A donor and its image at an impenetrable interface

Let r₁ and r₂ be the distances from z = −3 and z = 3 on the axis. An electron is kept to z > 0, with ψ = 0 on the boundary and H = −½∇² − 0.5/r₁ − 1/r₂ (its own image is neglected), in effective atomic units. Enclose E, the lowest level with L_z = 2, in the 3D continuum.

Bounds are rounded outwards (lower ones down, upper ones up), as are the least and greatest ratios before they are added. Gaps come from the printed numbers.

Removing the wall and merging the charges gives E ≥ −1/8. Dropping the image and moving the wall up to the nucleus instead gives E ≤ −1/32.

With ξ, η = (r₁ ± r₂)/6 and ψ = (x + iy)² f(ξ)g(η), 2r₁r₂(H − ε)ψ/ψ = α(ξ) + β(η), where
  αf = (1 − ξ²)f″ − 6ξf′ − (18εξ² + 9ξ)f,
  βg = (η² − 1)g″ + 6ηg′ + (18εη² − 3η)g.
For positive f and g that vanish at the wall, min α + min β ≥ 0 proves E ≥ ε, and max α + max β ≤ 0 proves E ≤ ε, since (H − ε)ψ/ψ then has one sign (Barta). Write ε = −p²/18. Put t = (ξ − 1)/(ξ + 1) in f and η = 1 − t in g, with derivatives in t from now on. The form f = e^(−pξ)(ξ + 1)^σ u(t), with σ = 4.5/p − 3, keeps α bounded. When a quotient's numerator and denominator are expanded in t^j(1 − t)^(n − j), it is a weighted mean of the ratios of their coefficients.

At p = 1.2:
  αu = −(t − 2t² + t³)u″ − (3 − 5.3t − 2.5t²)u′ − (2.61 + 2.0625t)u,
  u = 3 + t,
  α = (−10.83 − 3.4975t + 0.4375t²)/(3 + t),
  with ratios −10.83/3 ≈ −3.610, −25.1575/7 ≈ −3.594, −13.89/4 ≈ −3.473.
  βg = −(2t − t²)g″ − (6 − 6t)g′ − (4.44 − 5.88t + 1.44t²)g, and a finite β needs g″(1) = 0,
  g = (1 − t)(20 − 7t + 2t² + t³) = 20 − 27t + 9t² − t³ − t⁴,
  β = (73.2 + 4.68t − 66.84t² + 53.4t³ + 3t⁴ − 1.44t⁵)/(20 − 7t + 2t² + t³),
  with ratios 73.2/20 ≈ 3.660, 370.68/93 ≈ 3.986, 683.88/174 ≈ 3.930, 612.96/165 ≈ 3.715, 294/80 ≈ 3.675, 66/16 ≈ 4.125.
Since −3.61 + 3.66 > 0, E ≥ −0.08000.

At p = 1.18:
  3481αu = −(3481t − 6962t² + 3481t³)u″ − (10443 − 17728.32t − 9145t²)u′ − (10332.5756 + 7968t)u,
  u = 3 + t,
  α = (−41440.7268 − 16508.2556t + 1177t²)/[3481(3 + t)],
  with ratios −41440.7268/10443 ≈ −3.968, −99389.7092/24367 ≈ −4.079, −56771.9824/13924 ≈ −4.077.
  βg = −(2t − t²)g″ − (6 − 6t)g′ − (4.3924 − 5.7848t + 1.3924t²)g,
  g = (1 − t)(25 − 9t + 4t² − t³ + t⁴) = 25 − 34t + 13t² − 5t³ + 2t⁴ − t⁵,
  β = (94.19 − 23.8484t + 19.5572t² − 51.9368t³ + 34.2532t⁴ + 7.1772t⁵ − 1.3924t⁶)/(25 − 9t + 4t² − t³ + t⁴),
  with ratios 94.19/25 ≈ 3.768, 541.2916/141 ≈ 3.839, 1313.1652/334 ≈ 3.932, 1671.608/425 ≈ 3.933, 1170.152/307 ≈ 3.812, 444/120 ≈ 3.700, 78/20 ≈ 3.900.
Since −3.96 + 3.94 < 0, E ≤ −0.07735.

Polynomials fitted to flatten α and β do better, and are checked exactly. Numerical solutions guide the fits and each ε. The ranges are taken at ε ≈ E, and gaps are relative to the free level's binding 1/18 for charge 1.
degree | range of α | range of β | lower | upper | relative gap | seconds
2 | 4.0e-4 | 4.4 | −0.095 | −0.066 | 0.52 | 0.1
3 | 2.2e-6 | 0.60 | −0.0791 | −0.0755 | 0.065 | 0.1
4 | 4.8e-8 | 0.25 | −0.0792 | −0.0776 | 0.029 | 0.1
6 | 1.6e-10 | 0.013 | −0.078469 | −0.078391 | 0.0014 | 0.1
8 | 1.4e-12 | 6.7e-4 | −0.0784334 | −0.0784294 | 7.2e-5 | 0.2
11 | 2.6e-14 | 6.4e-6 | −0.078431456 | −0.078431418 | 6.8e-7 | 0.2
α and β approach the separation constants −3.850 and 3.850 (uncertified).

Varying the nucleus's z:
nucleus's z | lower | upper
2.1 | −0.076286 | −0.076285
2.7 | −0.077782 | −0.077781
3 | −0.078432 | −0.078431
4.2 | −0.080232 | −0.080231